How small can the mercury atom be?

The mercury atom has 80 electrons and a fixed nucleus, with H = Σᵢ(−½∇ᵢ² − 80/rᵢ) + W (continuum, nonrelativistic, atomic units), where W sums 1/rᵢⱼ over 3160 pairs. What do bounds on energies prove about ⟨Σrᵢ⟩, ⟨Σrᵢ²⟩ and ⟨Σ1/rᵢ²⟩ in an exact ground state, of energy E?

Bounds are rounded outwards (lower ones down, upper ones up), as are the two percentages that pin ⟨Σ1/rᵢ²⟩. The gap and percentages come from the printed numbers.

The Hartree–Fock determinant [Xe] 4f¹⁴ 5d¹⁰ 6s² ¹S gives E ≤ −18408. So for an observable A and any number t, a lower bound L on H + tA gives, in the ground state, t⟨A⟩ ≥ L − E ≥ L + 18408. Smearing the 80 electrons to Gaussians of width s lowers their repulsion, and their difference from a screening charge (charges q shaped like exp(−r²/a²)) has a positive Coulomb energy. Dropping that square gives Onsager's inequality W ≥ Σᵢu(rᵢ) − D, with u(r) = maxₛ[Σq erf(r/√(a² + s²))/r − 1/(√(2π)s)] and D = ΣΣqq′/√(π(a² + a′²)). That leaves independent electrons, whose lowest levels we add up. At t = 0, (q, a) = (3.8, 0.027), (15.6, 0.1), (35.8, 0.33), (23.5, 0.99) gives D ≤ 7320.28 (the unrounded sum of self-energies near 213, 971, 1549, 223 and cross terms near 646, 464, 102, 1828, 416, 910). At a few radii, with one term for each Gaussian and the smeared electron's self-energy last, adding the terms as rounded:

r | best s | u(r) | screened charge 80 − ru
0.01 | 0.014 | 136 + 174 + 122 + 27 − 28 = 431 | 75.7
0.03 | 0.018 | 102 + 168 + 122 + 27 − 22 = 397 | 68.1
0.1 | 0.038 | 37.9 + 127.0 + 118.0 + 26.7 − 10.5 = 299.1 | 50.1
0.3 | 0.090 | 12.7 + 51.9 + 93.7 + 25.9 − 4.4 = 179.8 | 26.1
1 | 0.31 | 3.80 + 15.60 + 35.74 + 19.44 − 1.29 = 73.29 | 6.7
3 | 1.2 | 1.27 + 5.20 + 11.93 + 7.78 − 0.33 = 25.85 | 2.5

Lower bounds on the filled levels of −½∇² − 80/r + u are 1s² −2784.01, 2s² −470.61, 2p⁶ −454.32, 3s² −112.76, 3p⁶ −104.70, 3d¹⁰ −89.24, 4s² −24.97, 4p⁶ −21.39, 4d¹⁰ −14.69, 4f¹⁴ −5.65, 5s² −4.22, 5p⁶ −3.01, 5d¹⁰ −1.08, 6s² −0.71, so E ≥ −11424.28 − 7320.28 ≥ −18745. That gap, 337 or 1.8% of the upper bound's size, gets divided by t, so t can't be small, while a large t distorts the atom.

The virial theorem puts the kinetic energy at T ≤ 18745. Hardy's inequality gives ⟨Σ1/rᵢ²⟩ ≤ 8T ≤ 149960. Filling oscillator shells, 2 × 1.5 + 6 × 2.5 + 12 × 3.5 + 20 × 4.5 + 30 × 5.5 + 10 × 6.5 = 380, gives ⟨Σrᵢ²⟩ ≥ 380²/2T ≥ 3.8. Filling hydrogenic ones gives ⟨Σ1/rᵢ⟩ ≤ 2√((2/2 + 8/8 + 18/18 + 32/32 + 20/50)T) ≤ 575, so ⟨Σrᵢ⟩ ≥ 80²/575 ≥ 11.1. Adding tA to the one-electron potential, and refitting the screening, gives, around the best t:

A | t | L | ⟨A⟩
Σ1/rᵢ² | −0.02 | −19486 | ≤ 53900
Σ1/rᵢ² | −0.05 | −20932 | ≤ 50480
Σ1/rᵢ² | −0.1 | −25682 | ≤ 72740
Σ1/rᵢ² | 0.03 | −17842 | ≥ 18866
Σ1/rᵢ² | 0.07 | −16891 | ≥ 21671
Σ1/rᵢ² | 0.15 | −15492 | ≥ 19440
Σrᵢ | 50 | −17064 | ≥ 26.8
Σrᵢ | 100 | −15649 | ≥ 27.5
Σrᵢ | 200 | −13137 | ≥ 26.3
Σrᵢ² | 30 | −18068 | ≥ 11.3
Σrᵢ² | 70 | −17446 | ≥ 13.7
Σrᵢ² | 150 | −16475 | ≥ 12.8

With the term 70r², (q, a) = (2.6, 0.022), (10.5, 0.074), (21.7, 0.2), (45, 0.45) gives D ≤ 9072.21 and, per electron, the lower bounds 1s² −2745.51, 2s² −434.83, 2p⁶ −418.16, 3s² −79.84, 3p⁶ −71.65, 3d¹⁰ −55.81, 4s² 8.53, 4p⁶ 12.18, 4d¹⁰ 18.98, 4f¹⁴ 27.81, 5s² 44.74, 5p⁶ 46.62, 5d¹⁰ 49.89, 5f² 53.24, so H + tA ≥ −8373.46 − 9072.21 ≥ −17446. Hence ⟨Σrᵢ²⟩ ≥ (−17446 + 18408)/70 ≥ 13.7. Compared with t = 0, this filling has 2 more in 5f, with 2 fewer in 6s.

With the term 100r, (q, a) = (2.6, 0.022), (10.3, 0.073), (25.2, 0.2), (41.8, 0.45) gives D ≤ 9409.00 and, per electron, the lower bounds 1s² −2733.09, 2s² −418.28, 2p⁶ −402.40, 3s² −57.06, 3p⁶ −49.34, 3d¹⁰ −34.64, 4s² 38.44, 4p⁶ 41.94, 4d¹⁰ 48.39, 4f¹⁴ 56.53, 5s² 77.78, 5p⁶ 79.54, 5d¹⁰ 82.57, 5f² 85.68, so H + tA ≥ −6240.00 − 9409.00 ≥ −15649. Hence ⟨Σrᵢ⟩ ≥ (−15649 + 18408)/100 ≥ 27.5.

The term −0.05/r² lowers the effective l of s states to √(¼ − 0.1) − ½ = −0.11. Then (q, a) = (3.6, 0.023), (15.1, 0.095), (34.8, 0.31), (25.5, 0.96) gives D ≤ 7472.93 and, per electron, the lower bounds 1s² −3626.68, 2s² −553.73, 2p⁶ −473.34, 3s² −130.10, 3p⁶ −107.86, 3d¹⁰ −89.90, 4s² −29.24, 4p⁶ −22.05, 4d¹⁰ −14.72, 4f¹⁴ −5.39, 5s² −4.98, 5p⁶ −2.97, 5d¹⁰ −0.91, 6s² −0.68, so H + tA ≥ −13458.90 − 7472.93 ≥ −20932. Hence ⟨Σ1/rᵢ²⟩ ≤ (−20932 + 18408)/(−0.05) ≤ 50480.

For comparison, per electron in the determinant's (not canonical) orbitals:

subshell | ⟨1/r²⟩ | ⟨r⟩ | ⟨r²⟩
1s | 12654 | 0.0189 | 0.000478
2s | 1418 | 0.0796 | 0.00742
2p | 474 | 0.0673 | 0.00547
3s | 323 | 0.200 | 0.0458
3p | 108 | 0.191 | 0.0421
3d | 62.9 | 0.167 | 0.0324
4s | 81.9 | 0.440 | 0.218
4p | 27.1 | 0.444 | 0.223
4d | 14.7 | 0.451 | 0.234
4f | 8.22 | 0.469 | 0.263
5s | 16.0 | 1.01 | 1.13
5p | 4.90 | 1.10 | 1.35
5d | 1.85 | 1.43 | 2.41
6s | 1.06 | 3.33 | 12.8
sum over all 80 | 33582 | 48.0 | 68.6

So ⟨Σ1/rᵢ²⟩, of which 1s supplies 75%, is pinned between 64% and 151% of the determinant's value. The bound on ⟨Σrᵢ⟩ reaches 57% (from T alone, 23%), and that on ⟨Σrᵢ²⟩, of which 6s supplies 37%, reaches 20% (from T alone, 5.5%). Neither gets an upper bound, since for t < 0 the energy is unbounded below.